Bounds from concavity in the t–J model on the two-leg ladder at n = 1/2

Spin-½ electrons move on an infinite one-dimensional lattice with sites A and B in each cell, and the operators c are projected so that no site is doubly occupied. Each cell's bonds, with the far end's cell offset in brackets, are of two types:
  α (legs): A–A(1), B–B(1), with t = 1, J = 0.5
  β (rungs): A–B, with t = 1.5, J = 1.12
Each site has three bonds.

  H = Σ_bonds [−t T_ij + J(S_i·S_j − (1/4) n_i n_j)],

with T_ij = Σ_σ (c†_iσ c_jσ + h.c.), n_i = n_i↑ + n_i↓ and S_i the spin at i. There are n = 1/2 electrons per site, or 1 per cell, and e is the ground-state energy per site. Let x = 1.5 be the hopping on the β bonds. What do energy bounds at other values of x prove about w = ⟨∂H/∂x⟩ per site, in any ground state at x = 1.5?

Bounds on e and w are rounded outwards (lower ones down, upper ones up). Gaps come from the printed numbers.

Here w = −0.5⟨T_ij on β bonds⟩, averaged over equivalent terms. The ground state at x = 1.5 is a trial state at any other x, so e(x) ≤ e(1.5) + (x − 1.5)w. A lower bound at a larger x therefore limits w from below, and one at a smaller x from above.

Lower bounds come from Anderson's argument. In a symmetry-averaged state equivalent terms have equal means, so one cell of H − μ Σ n_i has the same mean as any cluster operator h with the same total coefficient for each type of term. That mean is at least the lowest level of h over all particle numbers. All sites are equivalent. The coefficients are optimized on the sites A0 B0 A1 B1 A2, and then on A0 B0 A1 B1 A2 B2 A3 B3 A4 B4, there with T_ij and S_i·S_j allowed on further pairs, in 4 s a point. Sites are named by position, so B1 is site B of cell 1. Upper bounds are from matrix-product states of bond dimension up to 56. The gap between the two is given relative to the energy that the upper bound gains over uncorrelated sites, filled at random.

At x = 1.5, with sites numbered from 1 as listed, the coefficients on five sites, at μ = −0.31, round to
  h = −0.68 T_13 − 0.57 T_24 − 0.75 T_35 − 0.18 T_12 − 1.32 T_34 − 0.12 S_1·S_3 + 0.48 S_2·S_4 + 0.64 S_3·S_5 − 0.1 S_1·S_2 + 1.22 S_3·S_4 − 0.01 n_1 n_3 − 0.39 n_2 n_4 + 0.15 n_3 n_5 + 0.06 n_1 n_2 − 0.34 n_3 n_4 − 0.38 n_1 + 0.02 n_2 + 0.38 n_3 + 0.63 n_4 − 0.03 n_5.
With 0, 1, 2, … electrons the lowest levels are about 0.00, −1.46, −2.137, −2.139, −2.08, −1.10. The proved minimum gives e ≥ [−2.1391 − 0.31]/2 ≥ −1.2246. A separate certificate, not shown, has less rounded coefficients, and its own minimum over all particle numbers gives −1.2240.

At x = 3, the coefficients on five sites, at μ = −0.33, round to
  h = −0.64 T_13 − 0.64 T_24 − 0.72 T_35 − 0.15 T_12 − 2.85 T_34 + 0.01 S_1·S_3 + 0.29 S_2·S_4 + 0.7 S_3·S_5 − 0.29 S_1·S_2 + 1.41 S_3·S_4 − 0.04 n_1 n_3 − 0.42 n_2 n_4 + 0.21 n_3 n_5 + 0.62 n_1 n_2 − 0.9 n_3 n_4 − 0.68 n_1 − 0.39 n_2 + 0.79 n_3 + 0.96 n_4 − 0.02 n_5.
The levels are about 0.00, −2.34, −3.268, −3.266, −3.19, −1.15. The proved minimum gives e ≥ [−3.2682 − 0.33]/2 = −1.7991. A separate certificate with less rounded coefficients gives −1.7986.

The table's other lower bounds, including all those on 10 sites, come from separate certificates that are not shown. Unless stated otherwise, what follows uses the better lower bound in each row.
x | lower bound, 5 sites | lower bound, 10 sites | upper bound | uncorrelated sites | gap
0 | −0.8779 | −0.8124 | – | – | –
0.375 | −0.9333 | −0.8387 | – | – | –
0.75 | −1.0126 | −0.9048 | −0.8774 | −0.0663 | 3.4%
1.125 | −1.1107 | −0.9991 | – | – | –
1.5 | −1.2240 | −1.1152 | −1.0911 | −0.0663 | 2.4%
2.25 | −1.4909 | −1.3978 | – | – | –
3 | −1.7986 | −1.7231 | −1.7128 | −0.0663 | 0.63%
4.5 | −2.4776 | −2.4256 | – | – | –
6 | −3.1932 | −3.1531 | – | – | –

The chords from x = 1.5 are:
  to 0: w ≤ (−1.0911 + 0.8124)/1.5 ≤ −0.185
  to 0.375: w ≤ (−1.0911 + 0.8387)/1.125 ≤ −0.224
  to 0.75: w ≤ (−1.0911 + 0.9048)/0.75 ≤ −0.248
  to 1.125: w ≤ (−1.0911 + 0.9991)/0.375 ≤ −0.245
  to 2.25: w ≥ (−1.3978 + 1.0911)/0.75 ≥ −0.409
  to 3: w ≥ (−1.7231 + 1.0911)/1.5 ≥ −0.422
  to 4.5: w ≥ (−2.4256 + 1.0911)/3 ≥ −0.445
  to 6: w ≥ (−3.1531 + 1.0911)/4.5 ≥ −0.459
So −0.409 ≤ w ≤ −0.248, from x = 2.25 and 0.75. The trial state has −0.345 (uncertified). With five sites the range is −0.463 to −0.142. The short chord to 1.125 is not the best, and over so small a step the gap 0.0241 amounts to 0.064 in w.

At x = 0.75 the best chords go to 1.5 and 0.375: w ≥ (−1.1152 + 0.8774)/0.75 ≥ −0.318 and w ≤ (−0.8774 + 0.8387)/0.375 ≤ −0.103, against −0.218 in the trial state.
At x = 3 the best chords go to 4.5 and 2.25: w ≥ (−2.4256 + 1.7128)/1.5 ≥ −0.476 and w ≤ (−1.7128 + 1.3978)/0.75 ≤ −0.420, against −0.456 in the trial state.
Thus w falls by at least 0.102 from x = 0.75 to 3. Concavity also fills in the table: e(1.875) is at least the average of −1.1152 and −1.3978, so at least −1.2565, and at most −1.0911 + 0.375 × (−0.248) ≤ −1.1841.